Ground-state bootstrap of a Kerr oscillator and one linear mode with one-photon driving

Bosonic modes a and b have, with no cut-off on the number of quanta,
  H = a†²a² − a†a + b†b − 0.5(b† + b) − (a†b + b†a).
Bound its lowest eigenvalue E₀ on both sides.

Bounds, including derived ones, are rounded outwards (lower ones down, upper ones up). Widths and growth factors come from the printed numbers, and keep two significant digits.

Means are taken in a ground state, averaged over complex conjugation, so they are real. The equations of motion are
  [a, H] = 2a†a² − a − b
  [b, H] = −a + b − 0.5
Stationarity, ⟨[O, H]⟩ = 0, gives
  O = a: 2⟨a†a²⟩ − ⟨a⟩ − ⟨b⟩ = 0
  O = b: −⟨a⟩ + ⟨b⟩ − 0.5 = 0
  O = a²: 4⟨a†a³⟩ − 2⟨ab⟩ = 0
  O = a†b: −2⟨a†b†a²⟩ − ⟨a†a⟩ + 2⟨b†a⟩ + ⟨b†b⟩ − 0.5⟨a⟩ = 0
  O = ab: 2⟨a†a²b⟩ − ⟨a²⟩ − ⟨b²⟩ − 0.5⟨a⟩ = 0
No operator lowers the ground energy, so ⟨O†[H, O]⟩ ≥ 0:
  O = a: −2⟨a†²a²⟩ + ⟨a†a⟩ + ⟨b†a⟩ ≥ 0
  O = a†: 2⟨a†²a²⟩ + 3⟨a†a⟩ − ⟨b†a⟩ − 1 ≥ 0
  O = b: ⟨b†a⟩ − ⟨b†b⟩ + 0.5⟨b⟩ ≥ 0
  O = b†: −⟨b†a⟩ + ⟨b†b⟩ − 0.5⟨b⟩ + 1 ≥ 0
  O = a†a: ⟨b†a⟩ ≥ 0
  O = a†b: 2⟨a†²b†a²b⟩ + ⟨a†b†a²⟩ + 2⟨a†b†ab⟩ − ⟨b†²ab⟩ + 0.5⟨a†ab⟩ + ⟨b†a⟩ − 2⟨b†b⟩ + 0.5⟨b⟩ ≥ 0

For a short certificate, H equals −3.05 + v†Gv, where the positive pivots of G's Gaussian elimination show that it is a sum of squares:
  v = (b, a†a, b†, a, a†, 1), G = [0.9176, −0.27, 0, −0.882, −0.049, −0.027; −0.27, 1, 0.27, 0.399, −0.399, −1.55; 0, 0.27, 0.0824, 0.049, −0.118, −0.473; −0.882, 0.399, 0.049, 0.903, 0, −0.273; −0.049, −0.399, −0.118, 0, 0.197, 0.672; −0.027, −1.55, −0.473, −0.273, 0.672, 2.7706], pivots ≈ 0.92, 0.92, 0.0032, 0.014, 0.0015, 0.016
So E₀ ≥ −3.05.

By themselves, squares O†O with O above weight 2 add nothing, since their leading terms can't cancel. They count in the rows that impose both ⟨O†O⟩ ≥ 0 and ⟨O†[H, O]⟩ ≥ 0. The weights are 1 for a and 2 for b. The table has the least and greatest ⟨H⟩ that the constraints allow, for all O up to a weight, from exactly checked semidefinite duals. The width between them is relative to 0.584, the best upper bound's gain over the best coherent state, whose energy is about −2.306.

constraints | free moments | lower | upper | width | seconds
squares only | 16 | −2.996 | none | — | 0.02
both, weight 2 | 14 | −2.996 | −0.815 | 3.7 | 0.04
both, weight 3 | 33 | −2.915 | −2.124 | 1.4 | 0.3
both, weight 4 | 60 | −2.8896263 | −2.88952 | 1.8×10⁻⁴ | 0.6
both, weight 5 | 102 | −2.889625221 | −2.889625220 | 1.7×10⁻⁹ | 5

A trial state with 30 oscillator states a mode gives E₀ ≤ −2.889625220. With constraints left out at weight 4, each bound's distance from the opposite end of the best interval, [−2.889625221, −2.889625220], grows by the factor in brackets:

restriction | lower | upper
O above weight 2 only annihilates | −2.922 (×30000) | −1.808 (×10000)
O above weight 2 has at most one creation operator | −2.889683 (×54) | −2.878 (×110)
no O above weight 2 mixes modes | −2.8950 (×5000) | −2.779 (×1100)
⟨O†O⟩ only to weight 3 | −2.8910 (×1300) | −2.870 (×190)

With ⟨H⟩ at most the trial state's energy, the constraints bound other means, beside uncertified values.

mean of | certified at weight 4 | an optimum with squares only
a†a | [1.52862, 1.52863] | 1.55
b†b | [2.63613, 2.63616] | 2.58
a†²a² | [1.40273, 1.40274] | 1.27
a† + a | [2.20095, 2.20097] | 1.93
a†² + a² | [1.59691, 1.59693] | 1.16
a†b + b†a | [3.79939, 3.79942] | 3.82
a†b† + ab | [3.16313, 3.16315] | 2.69
a†b†ab | [3.64561, 3.64564] | not fixed

The best coherent state, rounded to a = 1.1 and b = 1.6, gives E₀ ≤ −2.305. The ratio ⟨a†²a²⟩/⟨a†a⟩² is in [0.6003, 0.6004], so the number distribution is narrower than Poisson's. The variance of a + a† is in [0.8098, 0.8101], below the vacuum's 1. The covariance of a†a and b†b is negative, in [−0.38411, −0.38400].